What does it cost to align the spins of Pt¹³⁺?

The platinum ion Pt¹³⁺ has 65 electrons and a fixed nucleus, with H = Σᵢ(−½∇ᵢ² − 78/rᵢ) + W (continuum, nonrelativistic, atomic units), where W sums 1/rᵢⱼ over 2080 pairs. Bound the lowest energy E(S) at total spin S = 1/2, 11/2, 21/2, 29/2, 39/2, 49/2, 55/2, 63/2 and 65/2, and compare it with the ground state's, E₀.

Bounds, including those on the percentage cost of full polarization, are rounded outwards (lower ones down, upper ones up). Gaps and percentages come from the printed numbers.

The Hartree–Fock determinant [Kr] 4d¹⁰ 4f¹⁴ 5s² 5p³ ⁴S° gives E₀ ≤ −17278. A multiplet of spin S or more has a component with 65/2 + S electrons up and 65/2 − S down, which fill levels separately. Without W, shell n holds n² of each at −3042/n²:

S | up, by shell | down, by shell | Σ 1/(2n²) | E(S) ≥
1/2 | 1 + 4 + 9 + 16 + 3 | 1 + 4 + 9 + 16 + 2 | 41/10 | −24945
11/2 | 1 + 4 + 9 + 16 + 8 | 1 + 4 + 9 + 13 | 3253/800 | −24740
21/2 | 1 + 4 + 9 + 16 + 13 | 1 + 4 + 9 + 8 | 401/100 | −24397
29/2 | 1 + 4 + 9 + 16 + 17 | 1 + 4 + 9 + 4 | 793/200 | −24124
39/2 | 1 + 4 + 9 + 16 + 22 | 1 + 4 + 8 | 874/225 | −23633
49/2 | 1 + 4 + 9 + 16 + 25 + 2 | 1 + 4 + 3 | 133/36 | −22477
55/2 | 1 + 4 + 9 + 16 + 25 + 5 | 1 + 4 | 257/72 | −21717
63/2 | 1 + 4 + 9 + 16 + 25 + 9 | 1 | 25/8 | −19013
65/2 | 1 + 4 + 9 + 16 + 25 + 10 | 0 | 95/36 | −16055

This already excludes S = 65/2 for the ground state. Smearing the 65 electrons to Gaussians of width s lowers their repulsion, and their difference from a screening charge (charges q shaped like exp(−r²/a²)) has a positive Coulomb energy. Dropping that square gives Onsager's inequality W ≥ Σᵢu(rᵢ) − D, with u(r) = maxₛ[Σq erf(r/√(a² + s²))/r − 1/(√(2π)s)] and D = ΣΣqq′/√(π(a² + a′²)). That leaves independent electrons, whose lowest levels we add up. In −½∇² − 78/r + u with no condition on the spin, (q, a) = (2.2, 0.021), (7.7, 0.065), (19, 0.17), (35.2, 0.46) gives D ≤ 6226.73 and, per electron, the lower bounds 1s² −2650.83, 2s² −453.97, 2p⁶ −438.31, 3s² −114.85, 3p⁶ −107.16, 3d¹⁰ −92.40, 4s² −32.63, 4p⁶ −29.23, 4d¹⁰ −22.86, 4f¹⁴ −14.20, 5s² −12.56, 5p³ −11.32, so E₀ ≥ −11363.24 − 6226.73 ≥ −17590.

Refitting the screening for each S, and taking a determinant of that spin, brackets each excitation energy:

S | determinant | E(S) ≤ | E(S) ≥ | E(S) − E₀
1/2 | [Kr] 4d¹⁰ 4f¹⁴ 5s² 5p³ | −17278 | −17590 | 0 to 312
11/2 | [Kr] 4d¹⁰ 4f¹¹ 5s 5p³ 5d⁴ | −17262 | −17570 | 0 to 328
21/2 | [Kr] 4d⁹ 4f⁷ 5s 5p³ 5d⁵ 5f⁴ | −17213 | −17512 | 0 to 377
29/2 | [Kr] 4d⁵ 4f⁷ 5s 5p³ 5d⁵ 5f⁷ 6s | −17137 | −17427 | 0 to 453
39/2 | [Ar] 3d⁹ 4s 4p³ 4d⁵ 4f⁷ 5s 5p³ 5d⁵ 5f⁷ 6s 6p³ 6d² | −16922 | −17196 | 82 to 668
49/2 | [Ne] 3s² 3p⁵ 3d⁵ 4s 4p³ 4d⁵ 4f⁷ 5s 5p³ 5d⁵ 5f⁷ 5g⁶ 6s 6p³ 6d | −16386 | −16633 | 645 to 1204
55/2 | [Ne] 3s 3p³ 3d⁵ 4s 4p³ 4d⁵ 4f⁷ 5s 5p³ 5d⁵ 5f⁷ 5g⁹ 6s 6p³ 6d | −16003 | −16231 | 1047 to 1587
63/2 | 1s² 2s 2p³ 3s 3p³ 3d⁵ 4s 4p³ 4d⁵ 4f⁷ 5s 5p³ 5d⁵ 5f⁷ 5g⁹ 6s 6p³ 6d⁵ | −14056 | −14232 | 3046 to 3534
65/2 | 1s 2s 2p³ 3s 3p³ 3d⁵ 4s 4p³ 4d⁵ 4f⁷ 5s 5p³ 5d⁵ 5f⁷ 5g⁹ 6s 6p³ 6d⁵ 6f | −11320 | −11467 | 5811 to 6270

Here are the certificates for four of these rows. For S = 29/2, (q, a) = (3.2, 0.025), (12.6, 0.09), (24.3, 0.25), (24.3, 0.74) and D ≤ 5699.33 (the unrounded sum of self-energies near 163, 704, 942, 318 and cross terms near 487, 349, 119, 1300, 463, 853). For S = 39/2, (q, a) = (2.9, 0.024), (10.1, 0.08), (23.7, 0.22), (27.8, 0.78) and D ≤ 5400.27 (the unrounded sum of self-energies near 140, 509, 1019, 395 and cross terms near 396, 350, 117, 1154, 404, 917). For S = 55/2, (q, a) = (2.6, 0.023), (9.5, 0.075), (18.3, 0.24), (33.9, 0.72) and D ≤ 4711.29 (the unrounded sum of self-energies near 117, 480, 557, 637 and cross terms near 355, 223, 138, 780, 502, 922). For S = 65/2, (q, a) = (3, 0.039), (11, 0.13), (24.5, 0.37), (26.1, 0.88) and D ≤ 3912.43 (the unrounded sum of self-energies near 92.1, 371, 647, 309 and cross terms near 274, 223, 100, 775, 364, 756). Lower bounds on the filled levels:

subshell | S = 29/2 | S = 39/2 | S = 55/2 | S = 65/2
1s | 1↑ 1↓ −2662.38 | 1↑ 1↓ −2671.47 | 1↑ 1↓ −2702.25 | 1↑ −2788.49
2s | 1↑ 1↓ −465.08 | 1↑ 1↓ −473.38 | 1↑ 1↓ −500.18 | 1↑ −543.70
2p | 3↑ 3↓ −449.48 | 3↑ 3↓ −457.96 | 3↑ 3↓ −485.69 | 3↑ −535.66
3s | 1↑ 1↓ −125.39 | 1↑ 1↓ −131.58 | 1↑ −148.51 | 1↑ −166.37
3p | 3↑ 3↓ −117.75 | 3↑ 3↓ −124.10 | 3↑ −141.90 | 3↑ −161.58
3d | 5↑ 5↓ −103.09 | 5↑ 4↓ −109.89 | 5↑ −129.88 | 5↑ −152.11
4s | 1↑ 1↓ −40.25 | 1↑ −44.28 | 1↑ −50.91 | 1↑ −57.91
4p | 3↑ 3↓ −36.83 | 3↑ −40.88 | 3↑ −47.72 | 3↑ −55.23
4d | 5↑ −30.45 | 5↑ −34.59 | 5↑ −41.96 | 5↑ −50.01
4f | 7↑ −22.00 | 7↑ −26.26 | 7↑ −34.63 | 7↑ −42.53
5s | 1↑ −15.37 | 1↑ −16.98 | 1↑ −18.92 | 1↑ −21.73
5p | 3↑ −13.94 | 3↑ −15.50 | 3↑ −17.43 | 3↑ −20.33
5d | 5↑ −11.38 | 5↑ −12.82 | 5↑ −14.74 | 5↑ −17.64
5f | 7↑ −8.28 | 7↑ −9.50 | 7↑ −11.32 | 7↑ −13.84
5g | empty | 2↑ −6.39 | 9↑ −7.36 | 9↑ −9.15
6s | 1↑ −7.65 | 1↑ −8.10 | 1↑ −8.73 | 1↑ −9.64
6p | empty | 3↑ −7.48 | 3↑ −8.10 | 3↑ −8.99
6d | empty | empty | 1↑ −6.98 | 5↑ −7.78
6f | empty | empty | empty | 1↑ −6.19

So E(29/2) ≥ −11727.41 − 5699.33 ≥ −17427, E(39/2) ≥ −11795.32 − 5400.27 ≥ −17196, E(55/2) ≥ −11519.29 − 4711.29 ≥ −16231 and E(65/2) ≥ −7554.04 − 3912.43 ≥ −11467. As −17196 > −17278, every ground state of Pt¹³⁺ has S ≤ 37/2. S = 29/2 is not excluded: its determinant is 141 above the best one, but its gap is 290. Between neighbouring rows the bounds prove E(39/2) < E(49/2), E(49/2) < E(55/2), E(55/2) < E(63/2) and E(63/2) < E(65/2).

Each gap, split by evaluating the steps in the determinant, against its exchange energy X (uncertified):

S | gap | smearing loss | dropped square | the rest | X | gap/X
1/2 | 312 | 135 | 174 | 3 | 323 | 0.97
11/2 | 308 | 133 | 172 | 3 | 321 | 0.96
21/2 | 299 | 130 | 166 | 3 | 317 | 0.94
29/2 | 290 | 125 | 162 | 3 | 315 | 0.92
39/2 | 274 | 117 | 154 | 3 | 310 | 0.88
49/2 | 247 | 104 | 141 | 2 | 298 | 0.83
55/2 | 228 | 95 | 131 | 2 | 297 | 0.77
63/2 | 176 | 71 | 103 | 2 | 274 | 0.64
65/2 | 147 | 54 | 91 | 2 | 255 | 0.58

From S = 1/2 to 65/2 the antiparallel pairs, which no Fermi hole keeps apart, go from 1056 to 0, and the smearing loss from 42% to 21% of X. Full polarization costs between 33.6% and 35.7% of the total binding energy.